The first electron miniband of an InGaAs-based superlattice with eight layers in 17.7 nm

At zero in-plane momentum, an electron's envelope u(z) has H = −(d/dz) p (d/dz) + V, with p = (38.1/m) meV nm² for a relative mass m. These model layers repeat without end:

layer | material | d (nm) | V (meV) | m
1 | In0.52Al0.48As | 1.5 | 520 | 0.075
2 | In0.53Ga0.47As | 3.5 | 0 | 0.043
3 | In0.52Al0.48As | 1.2 | 520 | 0.075
4 | In0.53Ga0.47As | 2.5 | 0 | 0.043
5 | InP | 1 | 240 | 0.08
6 | In0.52Al0.48As | 2.5 | 520 | 0.075
7 | In0.53Ga0.47As | 3 | 0 | 0.043
8 | InP | 2.5 | 240 | 0.08

Enclose miniband 1 for all Bloch vectors, in meV.

All bounds are rounded outwards (lower ones down, upper ones up). Widths, gaps and percentages come from the printed bounds.

A free (Neumann) cut lets u jump, so it can only lower the levels. A hard (Dirichlet) one forces u = 0, and can only raise them. Neither leaves any dependence on the Bloch vector. Cutting all eight interfaces leaves boxes with levels V + p(jπ/d)², from j = 0 if free and j = 1 if hard. Here p ≈ 508, 886, 508, 886, 476.25, 508, 886, 476.25 and pπ²/d² ≈ 2228, 714, 3482, 1399, 4700, 802, 972, 752. Rounded outwards, the free levels start 0, 0 and the hard ones 714, 972.

Cutting through the middles of layers 1, 3 and 6 leaves three wells.

between layers | lowest free levels ≥ | lowest hard levels ≤
1 and 3 | 118.4, 626.4 | 293.5
3 and 6 | 160.4 | 294.7
6 and 1 | 154.2 | 187.9, 626.8

Sorted, these put miniband 1 in [118.4, 187.9] and miniband 2 above 154.2, which doesn't separate them.

Each level is certified by a count. A layer's solution with end values u and w gives ⟨H − E⟩ = a(u² + w²) − 2buw, where q = √(|E − V|/p), a = pq cot qd and b = pq/sin qd (hyperbolic if E < V). Adding these forms gives an exact Schur complement, a cyclic matrix in which neighbouring interfaces couple by −b (the last by +b if u is antiperiodic). So the levels below E number Σ ⌊qd/π⌋, over layers with E > V, plus that matrix's negative pivots (Wittrick–Williams).

By Floquet theory the bottom of miniband 1 is the first periodic level. At E = 146, with p and q unrounded in the later columns:

layer | E − V | q | qd | a | b
1 | −374 | 0.8580 | 1.287 | 507.811 | 260.538
2 | 146 | 0.4059 | 1.421 | 54.378 | 363.758
3 | −374 | 0.8580 | 1.030 | 563.325 | 356.852
4 | 146 | 0.4059 | 1.015 | 223.485 | 423.448
5 | −94 | 0.4443 | 0.444 | 507.179 | 460.937
6 | −374 | 0.8580 | 2.145 | 447.992 | 103.465
7 | 146 | 0.4059 | 1.218 | 132.520 | 383.307
8 | −94 | 0.4443 | 1.111 | 263.065 | 156.319

From the interface before layer 1, the diagonal is 770.876, 562.189, 617.703, 786.810, 730.664, 955.171, 580.512, 395.585 and the corner entry −156.319. These rounded entries have pivots 771, 474, 339, 411, 294, 233, 535, 1.0, of the same signs as the exact ones, so the count is 0 + 0 = 0 and the bottom is above 146.

The top of miniband 1 is the first antiperiodic level. At E = 151.2:

layer | E − V | q | qd | a | b
1 | −368.8 | 0.8520 | 1.278 | 505.67 | 261.45
2 | 151.2 | 0.4131 | 1.446 | 45.98 | 368.90
3 | −368.8 | 0.8520 | 1.022 | 561.50 | 357.67
4 | 151.2 | 0.4131 | 1.033 | 218.44 | 426.25
5 | −88.8 | 0.4318 | 0.432 | 505.49 | 461.77
6 | −368.8 | 0.8520 | 2.130 | 445.24 | 104.34
7 | 151.2 | 0.4131 | 1.239 | 125.99 | 387.10
8 | −88.8 | 0.4318 | 1.080 | 259.32 | 157.98

From the interface before layer 1, the diagonal is 764.99, 551.65, 607.48, 779.94, 723.93, 950.73, 571.23, 385.31 and the corner entry 157.98. These rounded entries have pivots 765, 462, 313, 371, 235, 42.1, 313, −12.9, of the same signs as the exact ones, so the count is 0 + 1 = 1 and the top is below 151.2.

Bisecting on the same count gives the levels for each choice of cut:

cut at | bottom ≥ | top ≤ | excess over the last row's width | time
every interface | 0 | 714 | 1.4×10⁴% | –
every barrier | 118.4 | 187.9 | 1263% | 0.6 s
middle of layer 1 only | 133.0 | 164.5 | 518% | 0.3 s on average
middle of layer 2 only | 137.5 | 167.9 | 496% | –
middle of layer 3 only | 139.6 | 167.0 | 437% | –
middle of layer 4 only | 142.1 | 164.6 | 341% | –
middle of layer 5 only | 119.2 | 160.2 | 704% | –
middle of layer 6 only | 145.85 | 151.44 | 9.6% | –
middle of layer 7 only | 133.8 | 151.5 | 247% | –
middle of layer 8 only | 139.1 | 152.5 | 163% | –
no cut | 146.04 | 151.14 | – | 0.3 s

The free cut in layer 1 loses about 13 at the bottom. Adding γu² just after it and subtracting γu² just before it changes nothing in the uncut crystal, but makes the bound 141.86 at γ = 130, 146.03 at γ = 260 and −69.75 at γ = 510 meV nm. These γ are chosen from the uncut crystal's edge state, as about half, once and twice its p(du/dz)/u ≈ 257 there.

With no cut, the bottom is also at most 146.05 and the top at least 151.13, so the width lies in [5.08, 5.10]. Miniband 2 starts in [167.85, 167.86], so the gap above lies in [16.71, 16.73].